Using the spin of an open shell in a 2-RDM bound: 7 electrons in 6 orbitals of NC···H···N=CH₂ with H1 1.46 Å from C2 and 1.14 Å from N4

The reacting complex NC···H···N=CH₂, with H1 1.46 Å from C2 and 1.14 Å from N4, in a straight line. It lies in the xy plane. We keep 7 electrons in 6 atom-centred combinations of ROHF/6-31G* orbitals of the doublet, and freeze the other 22. They are 1 = sp(N4), 2 = s(H1), 3 = sp(C2→H1), 4 = pz(C2), 5 = pz(N3), 6 = p(N4).

H = Σ h_pq E_pq + ½ Σ (pq|rs)(E_pq E_rs − δ_qr E_ps), where E_pq = a_p†a_q + b_p†b_q, and a and b annihilate up and down electrons. Our bounds are for this finite model, defined by these rounded integrals, with h_pq = h_qp, (pq|rs) = (qp|rs) = (rs|pq) and all others zero. Repulsion integrals under 2 were replaced by their mean field. All energies are in millihartree.
h11 = −3064, h22 = −2571, h33 = −2642, h44 = −2277, h55 = −1824, h66 = −2537, h12 = −310, h13 = 30, h16 = 85, h23 = −230, h26 = 228, h36 = 7, h45 = −167
(11|11) = 874, (11|22) = 478, (11|33) = 259, (11|44) = 215, (11|55) = 149, (11|66) = 658, (22|22) = 864, (22|33) = 444, (22|44) = 335, (22|55) = 204, (22|66) = 389, (33|33) = 729, (33|44) = 586, (33|55) = 323, (33|66) = 223, (44|44) = 624, (44|55) = 385, (44|66) = 190, (55|55) = 747, (55|66) = 138, (66|66) = 675
(12|12) = 8, (13|13) = 2, (16|16) = 91, (23|23) = 11, (24|24) = 2, (26|26) = 13, (34|34) = 82, (35|35) = 3, (45|45) = 8
(11|12) = −6, (11|13) = 15, (11|16) = −44, (11|23) = −17, (11|26) = 11, (11|36) = −4, (11|45) = −4, (22|12) = −7, (22|16) = −71, (22|23) = −18, (22|26) = −43, (22|45) = −9, (33|12) = −15, (33|13) = 12, (33|16) = −24, (33|23) = −11, (33|26) = −11, (33|36) = −16, (33|45) = −20, (44|12) = −10, (44|13) = 9, (44|16) = −17, (44|23) = −15, (44|26) = −8, (44|36) = −10, (44|45) = −6, (55|12) = −5, (55|16) = −9, (55|23) = −7, (55|26) = −5, (55|45) = −12, (66|12) = −3, (66|13) = 9, (66|16) = −12, (66|23) = −12, (66|26) = 28, (66|36) = −4, (66|45) = −3
(12|13) = −2, (12|23) = −2, (12|26) = −4, (13|23) = −2, (13|26) = 2, (16|23) = 5, (16|26) = 13, (23|26) = 2, (26|36) = −2, (34|35) = −12, (34|46) = −3

How cheaply can we narrow the window on the energy E of the lowest doublet, and how much comes from its spin alone? The variational 2-RDM (two-electron reduced density matrix) lower bound, or bootstrap, is a semidefinite program. Its unknowns are the one- and two-body moments (expectation values), and it minimizes ⟨H⟩ under conditions that the true state meets. The moments that it finds, the minimizer, need not be those of any state. They can be taken real, and averaged over spin rotations and the changes of orbitals' signs that leave H unchanged. For an open shell, averaging over rotations makes the program smaller but the bound weaker. We start with the sum rules ⟨N⟩ = 7, ⟨E_pq N⟩ = 7⟨E_pq⟩ and ⟨S²⟩ = ¾, and with ⟨O†O⟩ ≥ 0 for every O that removes two electrons (the P condition), adds two (Q) or moves one (G). Our plan from the start is to take the state with Sz = S in place of the average over rotations. In the first step we compare that with some cheap conditions, and then we set a target for the gap. At each later step we try further conditions, going on to larger ones, up to a limit, if none gains much. We shortlist them by their results, and from that list keep the cheapest that meets the target, or else the cheapest that gains at least two thirds as much as the best.

For orbital 1, say, α1 = a1†a1, β1 = b1†b1, α1′ = 1 − α1, n1 = E11, m1 = 2 − n1, q1 = n1 − 1, S1 is its spin, and z1 and s1 project on zero and single occupation. A configuration lists the number of electrons in each orbital. The upper bound comes from a trial state, here the lowest doublet eigenvector, at −11721.41. Its main configurations, with their weights rounded down, are 211111 20.5%, 202111 18.1%, 112111 8.4%, 202021 6.3%, 211021 5.7%, 211201 4.4%. Numbers are computed in floating point unless they are called proved. Proved bounds are rounded outwards. Unproved energies and gains can be off by 1 in their last digit, as we round them so that they add up. Working uses the printed numbers, an expectation value given without working uses the unrounded moments, and a 0 may be a small number rounded.

Step 1. P, Q and G give −11733.18, which leaves a gap of 11.77. We show a few of the moments, rounded, in units of 10⁻⁴. We mostly pick ones that differ a lot from the trial state's, or that a test below depends on.
moment | meaning | trial state | minimizer
m1q6 | holes in sp(N4) times excess electrons in p(N4) | 616 | 763
S2·S6 | spin correlation of s(H1) and p(N4) | −859 | −1040
S3·S4 | spin correlation of sp(C2→H1) and pz(C2) | 270 | 409
S4·S5 | spin correlation of pz(C2) and pz(N3) | −4905 | −4941
S5·S6 | spin correlation of pz(N3) and p(N4) | −122 | −44
E62 | an electron from s(H1) to p(N4) | −3855 | −3959
E54n5 | an electron from pz(C2) to pz(N3), times electrons in pz(N3) | 5170 | 5092
Against the trial state, the minimizer changes the terms of H that move no electrons by −14.3. Among the others, it saves most on moving an electron from s(H1) to p(N4) (−6.1), then an electron from sp(N4) to p(N4) (−2.5), then a pair from sp(C2→H1) to pz(C2) (−2.1).

In this step we search separately for inequalities that involve the total spin, and reserve up to two numbered tests for them, even if other kinds of test promise more. To find the other numbered tests, we scan thousands of simple inequalities and equations at the minimizer, and pick a few that it breaks, favouring short ones with a large estimated gain.

(1) Let T = S4 + S5, the spin of pz(C2) and pz(N3), and R = S − T. They must couple to spin ½, so T·S = ½(S² + T² − R²) is 0 if T² = 0, and otherwise has these ranges: T² = ¾, −¼ to ¾; T² = 2, −½ to 1. So T² − T·S ≥ 0.
⟨T·R⟩ = ⟨S1·S4 + S2·S4 + S3·S4 + S4·S6 + S1·S5 + S2·S5 + S3·S5 + S5·S6⟩ = −67 + (−141) + 409 + 182 + 70 + 124 + (−389) + (−44) = 144
With T·S = T² + T·R, ⟨T² − T·S⟩ = ⟨−T·R⟩ = −144, which is impossible. The trial state gives 45. Mixing in 144/189 ≈ 76% of the trial state would repair it, so alone it can close at most that much of the gap.

(2) An odd number of electrons in sp(N4), s(H1), sp(C2→H1) and p(N4) leaves a net spin. With Y = m1 − q2 − q3 − q6 and T = S1 + S2 + S3 + S6, Y + 2Tz is odd, so its square is at least 1, and averaging over rotations gives 3Y² + 4T² ≥ 3.
⟨Y²⟩ = ⟨3 + m1 + 2 z1 − s2 − s3 − s6 − 2 m1q2 − 2 m1q3 − 2 m1q6 + 2 q2q3 + 2 q2q6 + 2 q3q6⟩ = 30000 + 2864 + 2(101) − 5552 − 5206 − 8089 − 2(890) − 2(1431) − 2(763) + 2(−2867) + 2(−762) + 2(−339) = 115
⟨T²⟩ = ⟨¾ s1 + ¾ s2 + ¾ s3 + ¾ s6 + 2 S1·S2 + 2 S1·S3 + 2 S1·S6 + 2 S2·S3 + 2 S2·S6 + 2 S3·S6⟩ = ¾(2663) + ¾(5552) + ¾(5206) + ¾(8089) + 2(−1454) + 2(−371) + 2(−259) + 2(−2155) + 2(−1040) + 2(767) = 7108.5
⟨3Y² + 4T² − 3⟩ = 3(115) + 4(7108.5) − 30000 = −1221, which is impossible. The trial state gives 133.

Erdahl's T2 condition is ⟨O†O + OO†⟩ ≥ 0 for any sum O of products of a creator followed by two annihilators. The three-body terms cancel.
(3) This tests the amplitude for moving an electron from pz(C2) to pz(N3) with the T2 operators u = b4†a4a5, v = b5†a4a5 and w = b3†a3a5, writing (u,v) for ⟨u†v + vu†⟩.
(u,u) = ⟨α4β4′α5 + α4′β4α5′⟩ = ⟨½ s4 + ⅔ S4·S5⟩ = ½(6619) + ⅔(−4941) = 15.5
(v,v) = ⟨α4α5β5′ + α4′α5′β5⟩ = ⟨½ s5 + ⅔ S4·S5⟩ = ½(6701) + ⅔(−4941) = 56.5
(w,w) = ⟨α3β3′α5 + α3′β3α5′⟩ = ⟨½ s3 + ⅔ S3·S5⟩ = ½(5206) + ⅔(−389) ≈ 2344
(u,v) = ⟨b5†b4 − b5†b4α4 − b5†b4α5⟩ = ⟨−½ E54n5 + ½ E54m4⟩ = −½(5092) + ½(5161) = 34.5
(u,w) = ⟨−a3†b4†b3a4⟩ = ⟨⅔ S3·S4⟩ = ⅔(409) ≈ 273
(v,w) = ⟨−a3†b5†b3a4⟩ = ⟨−⅙ E54 − ⅙ E54q3 − ⅓ E34E53⟩ = −⅙(9223) − ⅙(3892) − ⅓(−6572) ≈ 4.8
For O = 9u − 4v − w, (O,O) = 81(15.5) + 16(56.5) + 2344 − 72(34.5) − 18(273) + 8(4.8) ≈ −2856, which is impossible. The trial state gives 1651.

T1 is like T2, but for products of three annihilators. Braces limit O to some orbitals. Three sets in braces give the orbitals for each of O's three factors. Doublet or quartet limits O to that spin. We can ask that a few orbitals have a positive reduced density matrix, with only the electron numbers and spins that the other orbitals can complete. Its higher moments are new unknowns, shared with any other condition on those orbitals.
A condition's cost is its number of Lagrange multipliers: one for an equation or inequality, and r(r + 1)/2 for each spin block with r rows, which makes 2034 for P, Q and G. Its least eigenvalue is that of its matrix at the current minimizer, in the moments' units, with a row for each distinct product of operators. Its gain is the rise in the bound when we add it and solve again. A density matrix has a row for each allowed state. Higher moments are chosen to make the least eigenvalue as large as possible, even where kept conditions share them.
Instead of averaging over rotations, we can take the member |ψ⟩ of the multiplet with Sz = S. Its up and down moments are then separate unknowns, the sum rules say that N↑ − 4, N↓ − 3 and S₊ = Σ a_p†b_p annihilate it, and each block has one change in Sz instead of one spin.
To search for good orbitals for a type of condition, we estimate the gains of many choices, solve with up to three of the most promising, and list the best. Other candidates may just take the orbitals of a numbered test. In all we solve with 14 conditions, and list 8.
condition | cost | least eigenvalue | gain
(1) alone | 1 | – | 0.94
(2) alone | 1 | – | 1.36
(1) for every choice of orbitals | 15 | – | 0.94
density matrix of {3,4,5} | 104 | −7.4 | 3.15
(3) for every choice of orbitals | 120 | – | 0.50
quartet T2 on {1,2,6}†{1,3,6}{2,3,6} | 171 | −58 | 2.01
T1 on {1,2,3,6} | 220 | −48 | 3.52
P, Q and G for Sz = S | 5772 | – | 6.92
Taking Sz = S gains most in this table, but we put a low cap on the others' cost. Adding all of T1 instead would gain 8.34 at a cost of 2695. As planned, we take Sz = S from now on, and the gap falls to 4.85. We set a target of 0.5.

Step 2.
moment | meaning | trial state | minimizer
s5 | pz(N3) singly occupied | 6592 | 6628
α3 − β3 | spin density of sp(C2→H1) | 2722 | 2662
α5 − β5 | spin density of pz(N3) | −347 | −247
S4·S6 | spin correlation of pz(C2) and p(N4) | 125 | 39
E43² | a pair from sp(C2→H1) to pz(C2) | −177 | −323

(4) In a doublet, the spins of pz(N3) and p(N4) are correlated equally along every axis, since 3 S5z S6z − S5·S6 has spin 2, which can't couple ½ to ½.
⟨3 S5z S6z − S5·S6⟩ = ⟨½ α5α6 − ½ β5α6 − ½ α5β6 + a5†b6†b5a6 + ½ β5β6⟩ = ½(4826) − ½(5072) − ½(722) + 7 + ½(788) = −83, which is impossible.

(5) This tests the amplitude for moving two electrons from sp(C2→H1) to pz(C2) and pz(N3) with the T1 operators u = a4a5b5 and v = a3b3a5.
(u,u) = ⟨α4α5β5 + α4′α5′β5′⟩ = ⟨1 − α4 − α5 − β5 + α4α5 + α4β5 + α5β5⟩ = 10000 − 4813 − 5248 − 5495 + 63 + 3436 + 2058 = 1
(v,v) = ⟨α3β3α5 + α3′β3′α5′⟩ = ⟨1 − α3 − β3 − α5 + α3β3 + α3α5 + β3α5⟩ = 10000 − 8415 − 5753 − 5248 + 4546 + 4366 + 3262 = 2758
(u,v) = ⟨−a4†b5†b3a3⟩ = −211
For O = 14u + v, (O,O) = 196(1) + 2758 + 28(−211) = −2954, which is impossible. The trial state gives 1393.

T2′ extends T2 by letting each of its two squares add its own single annihilators, on any of the same orbitals, to O. Spin-resolved P, Q and G count only the part of O|ψ⟩ whose spin equals its Sz = M ≥ 0. With O′ = [S₊, O] and O″ = [S₊, O′], its squared norm is ⟨O†O⟩ − ⟨O′†O′⟩/(2M + 2) + ⟨O″†O″⟩/(2(2M + 2)(2M + 3)). The quadrupole sum rules say that all two-body operators of spin 2 have zero expectation in a doublet.
We solve with 19 conditions, and list 12. From a long list like this one we also drop some at random, but never the best of all.
condition | cost | least eigenvalue | gain
density matrix of {1,2} | 26 | – | 0.00
T1 on {3,4,5} | 92 | −28 | 0.58
quadrupole sum rules | 120 | – | 0.54
T2′ on {1,2} | 216 | 2.6 | 0.00
T2 on {1,2,3,6}†{5}{4,5} | 292 | −28 | 0.40
T1 on {1,2,3,6} | 620 | −32 | 1.50
spin-resolved P | 786 | −15 | 0.10
spin-resolved Q | 786 | −20 | 0.14
density matrices of {1,2,3}, {1,2,6}, {3,4,5} and {4,5,6} | 872 | – | 2.30
T2 on {1,2,3,4,6}†{5}{3,4,5} | 1370 | −29 | 0.53
T2 on {3,4,5} | 1422 | −22 | 0.20
spin-resolved G | 3294 | −38 | 0.81
We keep the density matrices of {1,2,3}, {1,2,6}, {3,4,5} and {4,5,6}, and the gap falls to 2.55.

Step 3.
moment | meaning | trial state | minimizer
α5 − β5 | spin density of pz(N3) | −347 | −270
α6 − β6 | spin density of p(N4) | 7743 | 7671
S4·S6 | spin correlation of pz(C2) and p(N4) | 125 | 36
S5·S6 | spin correlation of pz(N3) and p(N4) | −122 | −55
E62 | an electron from s(H1) to p(N4) | −3855 | −3879

(6) In a doublet, the spins of pz(C2) and pz(N3) are correlated equally along every axis, since S4·S5 − 3 S4z S5z has spin 2, which can't couple ½ to ½.
⟨S4·S5 − 3 S4z S5z⟩ = ⟨−½ α4α5 + ½ β4α5 + ½ α4β5 − a4†b5†b4a5 − ½ β4β5⟩ = −½(66) + ½(3122) + ½(3451) − 3255 − ½(13) = −8, which is impossible.

We solve with 12 conditions, and list 9.
condition | cost | least eigenvalue | gain
quadrupole sum rules | 120 | – | 0.28
T2′ on {1,2} | 216 | 3.1 | 0.00
density matrix of {2,3,6} | 218 | – | 0.68
T2 on {1,2,3,6}†{5}{4,5} | 292 | −24 | 0.12
T1 on {1,2,3,6} | 620 | −16 | 0.74
spin-resolved Q | 786 | −17 | 0.17
spin-resolved P | 786 | −11 | 0.06
T2 on {2,3,6} | 1422 | −12 | 0.10
spin-resolved G | 3294 | −29 | 0.45
We keep the density matrix of {2,3,6}, and the gap falls to 1.87.

Step 4.
moment | meaning | trial state | minimizer
α4 − β4 | spin density of pz(C2) | 391 | 445
α6 − β6 | spin density of p(N4) | 7743 | 7686
S3·S4 | spin correlation of sp(C2→H1) and pz(C2) | 270 | 333
S3·S5 | spin correlation of sp(C2→H1) and pz(N3) | −307 | −382
E62 | an electron from s(H1) to p(N4) | −3855 | −3867
Against the trial state, the minimizer changes the terms of H that move no electrons by −2.72. Among the others, it saves most on moving an electron from s(H1) to p(N4) (−0.58), then a pair from sp(C2→H1) to pz(C2) (−0.52), then an electron from sp(N4) to s(H1) (−0.20).

(7) In a doublet, the spins of sp(C2→H1) and p(N4) are correlated equally along every axis, since 3 S3z S6z − S3·S6 has spin 2, which can't couple ½ to ½.
⟨3 S3z S6z − S3·S6⟩ = ⟨½ α3α6 − ½ β3α6 − ½ α3β6 + a3†b6†b3a6 + ½ β3β6⟩ = ½(7665) − ½(5338) − ½(1401) + (−494) + ½(47) = −7.5, which is impossible.

We solve with 15 conditions, and list 11.
condition | cost | least eigenvalue | gain
T2 on {1,2} | 116 | 5.1 | 0.00
quadrupole sum rules | 120 | – | 0.23
T2′ on {1,2} | 216 | 3.3 | 0.00
density matrix of {1,2,4} | 218 | – | 0.00
T2 on {1,2,3,6}†{5}{4,5} | 292 | −24 | 0.09
spin-resolved P | 786 | −3.9 | 0.02
spin-resolved Q | 786 | −11 | 0.06
T1 on {1,2,3,4,6} | 2660 | −15 | 0.65
spin-resolved G | 3294 | −14 | 0.18
T2 on {1,2,3,4,5}†{4,5}{3,4,5} | 3320 | −21 | 0.22
T2 on {2,3,4,5,6}†{4,5}{3,4,5} | 3320 | −28 | 0.18
We keep T1 on {1,2,3,4,6}, and the gap falls to 1.22.

Step 5.
moment | meaning | trial state | minimizer
α4 − β4 | spin density of pz(C2) | 391 | 436
α6 − β6 | spin density of p(N4) | 7743 | 7712
S3·S4 | spin correlation of sp(C2→H1) and pz(C2) | 270 | 315
S3·S5 | spin correlation of sp(C2→H1) and pz(N3) | −307 | −361
E43² | a pair from sp(C2→H1) to pz(C2) | −177 | −216

We solve with 13 conditions, and list 10.
condition | cost | least eigenvalue | gain
quadrupole sum rules | 120 | – | 0.11
density matrix of {1,2,4} | 218 | – | 0.00
T2 on {1,2,3,6}†{5}{4,5} | 292 | −18 | 0.04
spin-resolved Q | 786 | −3.9 | 0.03
spin-resolved P | 786 | −5.3 | 0.01
density matrices of {1,2,4}, {1,2,5}, {1,3,4} and {1,3,5} | 872 | – | 0.00
T2 on {1,2,3} | 1422 | 1.5 | 0.00
spin-resolved G | 3294 | −9.5 | 0.11
all of T1 | 8610 | −29 | 0.71
T2 on {2,3,4,5}†{4,5}{2,3,4,5,6} | 9368 | −28 | 0.24
We keep all of T1, and the gap falls to 0.51.

Step 6.
moment | meaning | trial state | minimizer
α5 − β5 | spin density of pz(N3) | −347 | −330
α6 − β6 | spin density of p(N4) | 7743 | 7730
S3·S4 | spin correlation of sp(C2→H1) and pz(C2) | 270 | 287
S3·S5 | spin correlation of sp(C2→H1) and pz(N3) | −307 | −324
E62 | an electron from s(H1) to p(N4) | −3855 | −3858

(8) In a doublet, the spins of sp(N4) and p(N4) are correlated equally along every axis, since 3 S1z S6z − S1·S6 has spin 2, which can't couple ½ to ½.
⟨3 S1z S6z − S1·S6⟩ = ⟨−½ α1′α6 + ½ β1′α6 + ½ α1′β6 + a1†b6†b1a6 − ½ β1′β6⟩ = −½(1437) + ½(1275) + ½(298) + 129 − ½(400) = −3, which is impossible.

We solve with 10 conditions, and list 8.
condition | cost | least eigenvalue | gain
quadrupole sum rules | 120 | – | 0.05
spin-resolved P | 786 | 0.07 | 0.00
spin-resolved Q | 786 | −2.1 | 0.03
T2′ on {1,2,3} | 1896 | 0.47 | 0.00
spin-resolved G | 3294 | −3.0 | 0.05
T2 on {1,2,3,6}†{1,2,6}{1,2,3,6} | 7740 | −1.5 | 0.02
T2 on {1,2,3,6} | 8432 | −1.6 | 0.02
T2 on {2,3,4,5}†{4,5}{2,3,4,5,6} | 9368 | 1.0 | 0.00
The last addition has cut the gain of T2 on {2,3,4,5}†{4,5}{2,3,4,5,6} from 0.24 to 0.00. We keep the quadrupole sum rules, and the gap falls to 0.46.

That meets the target. All three spin-resolved conditions and the quadrupole sum rules, in place of our additions, would leave 3.55. Leaving out each addition in turn would lose 0.16, 0.08, 0.00, 0.65 and 0.05. So T1 on {1,2,3,4,6}, the costliest that the target can spare, could now be dropped, which would save 2660 and leave a gap of 0.46. For comparison, P, Q and G for Sz = S would leave 0.75 with all of T1 at a cost of 8610, or 0.02 with all of T2′ at a cost of 109632.

For the conditions that we kept, the Lagrange multipliers write H as a constant plus terms with nonnegative expectation values (a sum-of-squares certificate, too long to print). Rounding them and the trial state, checking in exact arithmetic and rounding the result outwards proves −11721.88 ≤ E ≤ −11721.41.
Evaluating the certificate in the trial state shows where the remaining gap is, rounded so as to add up: 0.02 in Q, 0.19 in G, 0.03 in the density matrices of {1,2,3}, {1,2,6}, {3,4,5} and {4,5,6}, 0.02 in the density matrix of {2,3,6} and 0.20 in all of T1. The other conditions have under 0.01 each.